13 + 6 unequal charges on the sphere S² with the logarithmic repulsion −ln r

19 classical particles lie on the unit sphere in ℝ³: 13 of kind A with charge q = 1 and 6 of kind B with charge q = 3. A pair at chord distance r has the energy qq′ times −ln r. Enclose the lowest total energy E₀.

Bounds are rounded outwards (lower ones down, upper ones up). Unless stated otherwise, gaps come from the printed bounds.

With t = x·y = 1 − r²/2, two unit charges have f(t) = −½ ln(2 − 2t). The zonal polynomials of S² are P₁ = t, P₂ = (3t² − 1)/2, P₃ = (5t³ − 3t)/2, P₄ = (35t⁴ − 30t² + 3)/8, … By the addition theorem, Σ_ij z_i z_j P_k(t_ij) ≥ 0 for any weights z.

First take z = q. Then any h = Σ c_k P_k ≤ f with c₁, c₂, … ≥ 0 gives E₀ ≥ [961c₀ − 67h(1)]/2, as Σq = 31 and Σq² = 67. That is the Delsarte–Yudin problem for M = 961/67 ≈ 14.343 equal particles. If their low multipoles vanished, a particle's partners would have Σ t^j = M⟨t^j⟩ − 1, with the uniform average ⟨t^j⟩, that is −1, 3.7811, −1, 1.8687, −1, 1.049, … The best h of degree m touches f at the nodes t of their Gauss or Radau rule, with weights w, and proves 33.5 Σ w f. The table uses the unrounded t and w.
m | t (w) | f(t) | lower bound
1 | −0.075 (13.34) | −0.3827 | −171.1
2 | −1 (3.27), 0.225 (10.07) | −0.6931, −0.2189 | −149.9
3 | −0.624 (6.4), 0.431 (6.95) | −0.5891, −0.06482 | −141.32
4 | −1 (1.34), −0.395 (6.37), 0.507 (5.63) | −0.6931, −0.5129, 0.006947 | −139.28
5 | −0.848 (2.77), −0.248 (5.49), 0.534 (5.08) | −0.6536, −0.4573, 0.03560 | −138.82

A single h touches f at the same t for all pairs, whatever their charges. Instead give pairs of the kinds a and b their own h_ab = c_ab + Σ G_k[a, b] P_k ≤ f. If the matrices G_k are positive semidefinite, each multipole term T_k = ½ Σ_ij q_i q_j G_k[a_i, a_j] P_k(t_ij) is nonnegative, and E is a constant plus Σ_pairs qq′(f − h_ab) + Σ T_k. A certificate of degree 4, checked in interval arithmetic, is
h_AA = −0.23005 + 0.6676 P₁ + 0.2905 P₂ + 0.1422 P₃ + 0.0562 P₄
h_AB = −0.2359 + 0.6356 P₁ + 0.2493 P₂ + 0.0982 P₃ + 0.0272 P₄
h_BB = −0.24645 + 0.6052 P₁ + 0.214 P₂ + 0.0687 P₃ + 0.0132 P₄
The G_k pass an exact positivity test, with determinants 4.4×10⁻⁵, 1.7×10⁻⁵, 0.00013, 2.0×10⁻⁶. The constant is qq′c_ab for each pair, less ½q² Σ_k G_k[a, a] for each particle:
E₀ ≥ 78 × (−0.23005) + 234 × (−0.2359) + 135 × (−0.24645) − 6.5 × 1.1565 − 27 × 0.9011 = −138.2622.

Semidefinite programs give the best certificates. The middle columns are the dual optimum's nearest shell with at least 0.05 partners, as t (partners), and are uncertified.
degree | A around A | A around B | B around B | lower bound | seconds
1 | 0.007 (12) | −0.064 (13) | −0.14 (5) | −170.9 | 0.1
2 | 0.34 (9.8) | 0.238 (9.19) | 0.125 (4.06) | −149.4 | 0.2
4 | 0.68 (5.53) | 0.51 (4.78) | 0.327 (2.9) | −138.25 | 0.3
5 | 0.748 (4.02) | 0.536 (4.74) | 0.321 (2.74) | −137.377 | 0.3
7 | 0.773 (2.92) | 0.573 (4.8) | 0.328 (2.22) | −136.980 | 0.3
12 | 0.775 (2.87) | 0.585 (4.39) | 0.355 (2.05) | −136.8798 | 0.7
20 | 0.775 (2.6) | 0.585 (4.82) | 0.356 (1.75) | −136.8791 | 1.3

The best of 800 numerical descents (point group C2v) has its nearest pairs in these ranges (up to four in a row).
pairs | t (partners) | energy of all such pairs
A around A | 0.8 to 0.76 (2.77), 0.7 (0.62), 0.58 (0.31), 0.4 (0.31) | −13.6141
A around B | 0.62 to 0.57 (3.33), 0.19 (0.67), 0.09 (0.67), −0.01 to −0.05 (2) | −77.4491
B around B | 0.36 to 0.34 (2.67), −0.3 (0.67), −0.73 (1.33), −0.81 (0.33) | −45.7654
So −136.8791 ≤ E₀ ≤ −136.8286. Relative to the correlation energy (the 50.49 saved over random positions), the gap is 3.9% with a single h of degree 5, and with matrices 67% at degree 1, 25% at 2, 2.8% at 4, 1.1% at 5, 0.30% at 7, 0.10% at 12 and 0.10% at 20.

From unrounded values, the last gap comes from f − h on AA pairs (24%), T₈ (16%), T₉ (13%), T₆ (13%) and other terms, each no larger (34% in all). In the degree-20 certificate, the top eigenvectors of G₁, G₂, …, times the charges, weight a B 2.8, 2.41, 1.86, 1.19, 0.43, −0.36, −1.13 times as much as an A, against the charge ratio 3.